Keeping one direction of a positive remainder for a cosh-type well in four-dimensional hyperbolic space

(a) A particle in four-dimensional hyperbolic space of curvature −1 has H = −∇² + V with V = (1/2) cosh²r (ħ²/2m = 1), where r is the distance from a fixed point. E₀ is its lowest energy. Compare V with a solvable potential, then improve that bound by the Cauchy–Schwarz inequality.
(b) As in (a), with V = cosh²r.
(c) As in (a), with V = 9 cosh²r.

Bounds are rounded outwards (lower ones down, upper ones up). Percentages come from the rounded numbers as printed.

(a) The ground state has no node, so work among radial states. Here ∇²ψ = ψ″ + 3ψ′ coth r, with weight sinh³r. Put y = sech²r ∈ (0, 1], so that y′ = −2y tanh r, tanh²r = 1 − y and V = 1/(2y).

With the Pöschl–Teller potential V₀ = −99y/4, H₀ has levels eₙ = 9/4 − (3 − 2n)² for n < 3/2, and a continuum from 9/4. It has φ = (sech r)^(9/2) at energy e₀ = −27/4 and a gap Δ = 8 above it. The remainder P = V − V₀ − 7 is nonnegative,
  y(V − V₀ − 7) = 1/2 − 7y + 99y²/4 = (49/2)(y − 1/7)² + y²/4 ≥ 0
and dropping it gives E₀ ≥ −27/4 + 7 = 1/4.

Keep instead P ≥ |Pφ⟩⟨Pφ|/⟨P⟩ and H₀ ≥ e₀ + Δ(1 − |φ⟩⟨φ|). Their sum exceeds e₀ by at least the lower eigenvalue δ of a 2 × 2 matrix on the span of φ and Pφ, with trace Δ + ⟨P²⟩/⟨P⟩ and determinant Δ⟨P⟩. Averaging over the normalized φ², ⟨yⁿ⁺¹⟩/⟨yⁿ⟩ = (n + 3)/(n + 5), so ⟨1/y²⟩ = 6, ⟨1/y⟩ = 2, ⟨y⟩ = 3/5 and ⟨y²⟩ = 2/5. Then
  ⟨P⟩ = ⟨1/(2y) − 7 + 99y/4⟩ = 1 − 7 + 297/20 = 177/20
  ⟨P²⟩ = ⟨1/(4y²) − 7/y + 295/4 − 693y/2 + 9801y²/16⟩ = 3/2 − 14 + 295/4 − 2079/10 + 9801/40 = 787/8
  trace = 8 + (787/8)/(177/20) = 6767/354 and determinant = 354/5
so E₀ ≥ 1/4 + δ = 1/4 + 6767/708 − √((6767/708)² − 354/5) > 5.27. From above, φ itself gives E₀ ≤ 1/4 + 177/20 = 91/10 = 9.1.

Take ψ = (1 − y/2)φ with φ = (sech r)^(7/2), so that ψ′/φ = (11y/4 − 7/2) tanh r. Averaging over the normalized φ², ⟨yⁿ⁺¹⟩/⟨yⁿ⟩ = (n + 2)/(n + 4), so ⟨1/y⟩ = 3, ⟨y⟩ = 1/2, ⟨y²⟩ = 3/10 and ⟨y³⟩ = 1/5. Then
  norm = ⟨1 − y + y²/4⟩ = 1 − 1/2 + 3/40 = 23/40
  kinetic = ⟨49/4 − 63y/2 + 429y²/16 − 121y³/16⟩ = 49/4 − 63/4 + 1287/160 − 121/80 = 97/32
  potential = ⟨1/(2y) − 1/2 + y/8⟩ = 3/2 − 1/2 + 1/16 = 17/16
and E₀ ≤ (97/32 + 17/16)/(23/40) = 655/92 < 7.12.

So 5.27 ≤ E₀ ≤ 7.12, a gap of 29% of the zero-point energy (6.28). Numerically (uncertified) E₀ ≈ 6.781. On the same scale the lower bounds 0.25 and 5.27 miss it by 104% and 24%, and the upper bounds 9.10 and 7.12 by 37% and 5.4%. The projection recovers 77% of what dropping P lost. Temple's inequality can't use this φ and this gap, because ⟨P⟩ ≥ Δ.

(b) Put y = sech²r ∈ (0, 1], so that y′ = −2y tanh r, tanh²r = 1 − y and V = 1/y.

With the Pöschl–Teller potential V₀ = −99y/4, H₀ has levels eₙ = 9/4 − (3 − 2n)² for n < 3/2, and a continuum from 9/4. It has φ = (sech r)^(9/2) at energy e₀ = −27/4 and a gap Δ = 8 above it. The remainder P = V − V₀ − 39/4 is nonnegative,
  y(V − V₀ − 39/4) = 1 − 39y/4 + 99y²/4 = (99/4)(y − 13/66)² + 7/176 ≥ 0
and dropping it gives E₀ ≥ −27/4 + 39/4 = 3.

Averaging over the normalized φ², ⟨yⁿ⁺¹⟩/⟨yⁿ⟩ = (n + 3)/(n + 5), so ⟨1/y²⟩ = 6, ⟨1/y⟩ = 2, ⟨y⟩ = 3/5 and ⟨y²⟩ = 2/5. Then
  ⟨P⟩ = ⟨1/y − 39/4 + 99y/4⟩ = 2 − 39/4 + 297/20 = 71/10
  ⟨P²⟩ = ⟨1/y² − 39/(2y) + 2313/16 − 3861y/8 + 9801y²/16⟩ = 6 − 39 + 2313/16 − 11583/40 + 9801/40 = 5361/80
  trace = 8 + (5361/80)/(71/10) = 9905/568 and determinant = 284/5
so E₀ ≥ 3 + δ = 3 + 9905/1136 − √((9905/1136)² − 284/5) > 7.33. From above, φ itself gives E₀ ≤ 3 + 71/10 = 101/10 = 10.1.

Take ψ = (1 − y/2)φ with φ = sech⁴r, so that ψ′/φ = (3y − 4) tanh r. Averaging over the normalized φ², ⟨yⁿ⁺¹⟩/⟨yⁿ⟩ = (2n + 5)/(2n + 9), so ⟨1/y⟩ = 7/3, ⟨y⟩ = 5/9, ⟨y²⟩ = 35/99 and ⟨y³⟩ = 35/143. Then
  norm = ⟨1 − y + y²/4⟩ = 1 − 5/9 + 35/396 = 211/396
  kinetic = ⟨16 − 40y + 33y² − 9y³⟩ = 16 − 200/9 + 35/3 − 315/143 = 4172/1287
  potential = ⟨1/y − 1 + y/4⟩ = 7/3 − 1 + 5/36 = 53/36
and E₀ ≤ (4172/1287 + 53/36)/(211/396) = 24267/2743 < 8.85.

So 7.33 ≤ E₀ ≤ 8.85, a gap of 20% of the zero-point energy (7.54). Numerically (uncertified) E₀ ≈ 8.540. On the same scale the lower bounds 3.00 and 7.33 miss it by 73% and 16%, and the upper bounds 10.10 and 8.85 by 21% and 4.1%. The projection recovers 78% of what dropping P lost.

(c) Put y = sech²r ∈ (0, 1], so that y′ = −2y tanh r, tanh²r = 1 − y and V = 9/y.

With the Pöschl–Teller potential V₀ = −143y/4, H₀ has levels eₙ = 9/4 − (4 − 2n)² for n < 2, and a continuum from 9/4. It has φ = (sech r)^(11/2) at energy e₀ = −55/4 and a gap Δ = 12 above it. The remainder P = V − V₀ − 143/4 is nonnegative,
  y(V − V₀ − 143/4) = 9 − 143y/4 + 143y²/4 = (143/4)(y − 1/2)² + 1/16 ≥ 0
and dropping it gives E₀ ≥ −55/4 + 143/4 = 22.

Averaging over the normalized φ², ⟨yⁿ⁺¹⟩/⟨yⁿ⟩ = (n + 4)/(n + 6), so ⟨1/y²⟩ = 10/3, ⟨1/y⟩ = 5/3, ⟨y⟩ = 2/3 and ⟨y²⟩ = 10/21. Then
  ⟨P⟩ = ⟨9/y − 143/4 + 143y/4⟩ = 15 − 143/4 + 143/6 = 37/12
  ⟨P²⟩ = ⟨81/y² − 1287/(2y) + 30745/16 − 20449y/8 + 20449y²/16⟩ = 270 − 2145/2 + 30745/16 − 20449/12 + 102245/168 = 2641/112
  trace = 12 + (2641/112)/(37/12) = 20355/1036 and determinant = 37
so E₀ ≥ 22 + δ = 22 + 20355/2072 − √((20355/2072)² − 37) > 24.10. From above, φ itself gives E₀ ≤ 22 + 37/12 = 301/12 < 25.09.

Take ψ = (1 − 2y/3)φ with φ = (sech r)^(13/2), so that ψ′/φ = (17y/3 − 13/2) tanh r. Averaging over the normalized φ², ⟨yⁿ⁺¹⟩/⟨yⁿ⟩ = (n + 5)/(n + 7), so ⟨1/y⟩ = 3/2, ⟨y⟩ = 5/7, ⟨y²⟩ = 15/28 and ⟨y³⟩ = 5/12. Then
  norm = ⟨1 − 4y/3 + 4y²/9⟩ = 1 − 20/21 + 5/21 = 2/7
  kinetic = ⟨169/4 − 1391y/12 + 952y²/9 − 289y³/9⟩ = 169/4 − 6955/84 + 170/3 − 1445/108 = 2071/756
  potential = ⟨9/y − 12 + 4y⟩ = 27/2 − 12 + 20/7 = 61/14
and E₀ ≤ (2071/756 + 61/14)/(2/7) = 5365/216 < 24.84.

So 24.10 ≤ E₀ ≤ 24.84, a gap of 4.7% of the zero-point energy (15.8). Numerically (uncertified) E₀ ≈ 24.769. On the same scale the lower bounds 22.00 and 24.10 miss it by 18% and 4.2%, and the upper bounds 25.09 and 24.84 by 2.0% and 0.45%. The projection recovers 76% of what dropping P lost.